Is there a gap in a dipole-conserving chain of thin-torus type?

Each site of an infinite chain has the states |0⟩, |1⟩, |2⟩, and H = Σhᵢ, where hᵢ acts on 3 consecutive sites as P₁ + (1/4)P₂, with orthogonal projectors on
P₁: 3|020⟩ − 2|101⟩
P₂: the span of |011⟩, |012⟩, |021⟩, |022⟩, |110⟩, |111⟩, |112⟩, |120⟩, |121⟩, |122⟩, |210⟩, |211⟩, |212⟩, |220⟩, |221⟩, |222⟩
Bound Δ, the infimum of the positive spectrum over all finite defects and domain walls between zero-energy states.

All bounds are rounded outwards (lower ones down, upper ones up). The percentage width comes from the printed bounds, as does the percentage after “at least”, which is rounded down.

The moves conserve the count N(1) + 2N(2). Up to period 3, the repeating patterns on which no term acts are 0 and 001.

Upper bounds. H maps a finite defect in such patterns only to other shapes and positions of it, and any positive level among these is at least Δ. A search of thousands of defects for low levels gave these examples:
- …000 2 000… and …000 101 000… form a closed class, which stays in place. On it 13H = [[9,−6], [−6,4]]. Here there is 1 zero mode, and the next level is 1.
- …000 102 000… and …000 1101 000… form a closed class, which stays in place. On it 26H = [[18,−12], [−12,21]]. Here the lowest level is (39 − 3√65)/52 ≤ 0.2849.
- …000 2002 000…, …000 10102 000…, …000 20101 000… and …000 101101 000… form a closed class, which stays in place. On it 26H = [[36,−12,−12,0], [−12,26,0,−12], [−12,0,26,−12], [0,−12,−12,29]]. Here the lowest level is at most 0.1861, a root of 338x³ − 1183x² + 1079x − 162.

On 4 sites, h₁+h₂ splits the strings on which it acts into connected classes:
0011 (and 19 more with this spectrum): 1/4
0020 0101 (and 1 more with this spectrum): [[9,−6], [−6,4]]/13, eigenvalues 0, 1
0110 (and 35 more with this spectrum): 1/2
0201 1011 (and 3 more with this spectrum): [[36,−24], [−24,29]]/52, characteristic polynomial 52x² − 65x + 9, eigenvalues 0.159, 1.09

On 5 sites, h₁+h₂+h₃ has these classes:
00011 (and 27 more with this spectrum): 1/4
00020 00101 (and 4 more with this spectrum): [[9,−6], [−6,4]]/13, eigenvalues 0, 1
00110 (and 71 more with this spectrum): 1/2
00201 01011 (and 3 more with this spectrum): [[36,−24], [−24,29]]/52, characteristic polynomial 52x² − 65x + 9, eigenvalues 0.159, 1.09
01020 01101 (and 5 more with this spectrum): [[18,−12], [−12,21]]/26, characteristic polynomial 26x² − 39x + 9, eigenvalues (39 − 3√65)/52, (39 + 3√65)/52
01110 (and 71 more with this spectrum): 3/4
02001 10020 10101: [[9,0,−6], [0,9,−6], [−6,−6,8]]/13, eigenvalues 0, 9/13, 17/13
02011 10111 (and 7 more with this spectrum): [[49,−24], [−24,42]]/52, characteristic polynomial 104x² − 182x + 57, eigenvalues 0.409, 1.34
02020 02101 10120: [[36,−12,−12], [−12,21,0], [−12,0,21]]/26, characteristic polynomial (26x − 21)(26x² − 57x + 18), eigenvalues (57 − 9√17)/52, 21/26, (57 + 9√17)/52

A short certificate, checked exactly, is M = 0.3{h₁,h₂} + 0.407{h₂,h₃} + 0.293{h₃,h₄} + 0.5{h₁,h₃} + 0.5{h₂,h₄} + {h₁,h₄} + ΣᵢΣ_P aᵢ(P) g(P) Pᵢ ≥ 0, where h = Σg(P) P:
projector | g | a₁, a₂, a₃, a₄ | g − Σa
P₁ | 1 | 0.2, 0.26, 0.26, 0.226 | 0.054
P₂ | 1/4 | 0.027, 0.07, 0.07, 0.029 | 0.054
The anticommutators have total weight 1 at each distance up to 3, as in H², and farther terms commute and have products ≥ 0. So the translates of M add up to at most H² − 0.054H, and Δ ≥ 0.054. On the tightest classes of connected states on which a term acts, M is
000011 (and 19 more with this spectrum): 29/4000
000201 001011 (and 3 more with this spectrum): eigenvalues 0.000520, 0.312
001020 001101 (and 1 more with this spectrum): eigenvalues 0.0120, 0.422
002010 010110: eigenvalues 0.000206, 0.461
010200 011010: eigenvalues 0.000353, 0.461
020011 100201 101011 (and 1 more with this spectrum): eigenvalues 0.00124, 0.179, 0.934
020020 020101 101020 101101: eigenvalues 8.03×10⁻⁶, 0.212, 0.447, 2.52
020021 101021 (and 1 more with this spectrum): eigenvalues 29/4000, 0.707
020100 101100 (and 1 more with this spectrum): eigenvalues 0.00841, 0.401
020200 021010 101200: eigenvalues 0.0335, 0.170, 1.15
102000 110100 (and 3 more with this spectrum): eigenvalues 0.0000536, 0.313
102001 110020 110101 (and 1 more with this spectrum): eigenvalues 0.000780, 0.182, 0.957
110000 (and 19 more with this spectrum): 27/4000
120020 120101 (and 1 more with this spectrum): eigenvalues 27/4000, 0.733

Lower bounds. Let εₘ be the least nonzero level of m consecutive terms with open ends. Terms more than 2 apart commute, so their products are ≥ 0, and ‖h‖ ≤ 1. Squaring the block and adding its translates, as Knabe did, then gives Δ ≥ (mεₘ − 2²)/(m − 2), which no length below makes positive. More flexibly, a semidefinite program makes Σᵢⱼhᵢhⱼ/(m − |i − j|) − γΣhᵢ/m + Y⊗1 − 1⊗Y ≥ 0 on the block, where Y acts on the excited states of m − 1 terms, within each class of strings that they connect. Over all translates Y cancels and only distant products are missing, so H² ≥ γH and Δ ≥ γ.
m | largest matrix | εₘ ≥ | in the class of | unknowns in Y | γ | seconds
3 | 3 | 0.1585 | 00201 | 70 | 0.0331 | 0.6
4 | 4 | 0.1585 | 000201 | 240 | 0.141 | 2
5 | 5 | 0.1585 | 0000201 | 797 | 0.173 | 8

What mattered at m = 5. Each version of that inequality is limited by a worst block state (uncertified), whose products at distance 0, 1, … add up to about the best γ, in units of its energy. With Y = 0 it has 8, 25, 34, 25, 8% of its energy on successive terms (averaged over degenerate states), whereas Y forces equal shares.
version | % of its energy in the leading parts of h | products by distance | γ
Y = 0 | P₂: 67, P₁: 33 | 0.5011, −0.0929, −0.4011, 0.0279, ≈0 | 0.0349
no products beyond distance 2 | P₂: 53, P₁: 47 | 0.6059, −0.1086, −0.4048 | 0.0923
full | P₂: 73, P₁: 27 | 0.455, −0.056, −0.237, 0.011, ≈0 | 0.173

So 0.173 ≤ Δ ≤ 0.1861, a width of 7.0% of the upper bound. The level ε₅ ≤ 0.1586, with 45, 5, ≈0, 5, 45% of its energy on successive terms (averaged over its degenerate states), lies at least 8.3% below Δ: the ends put it inside the bulk gap.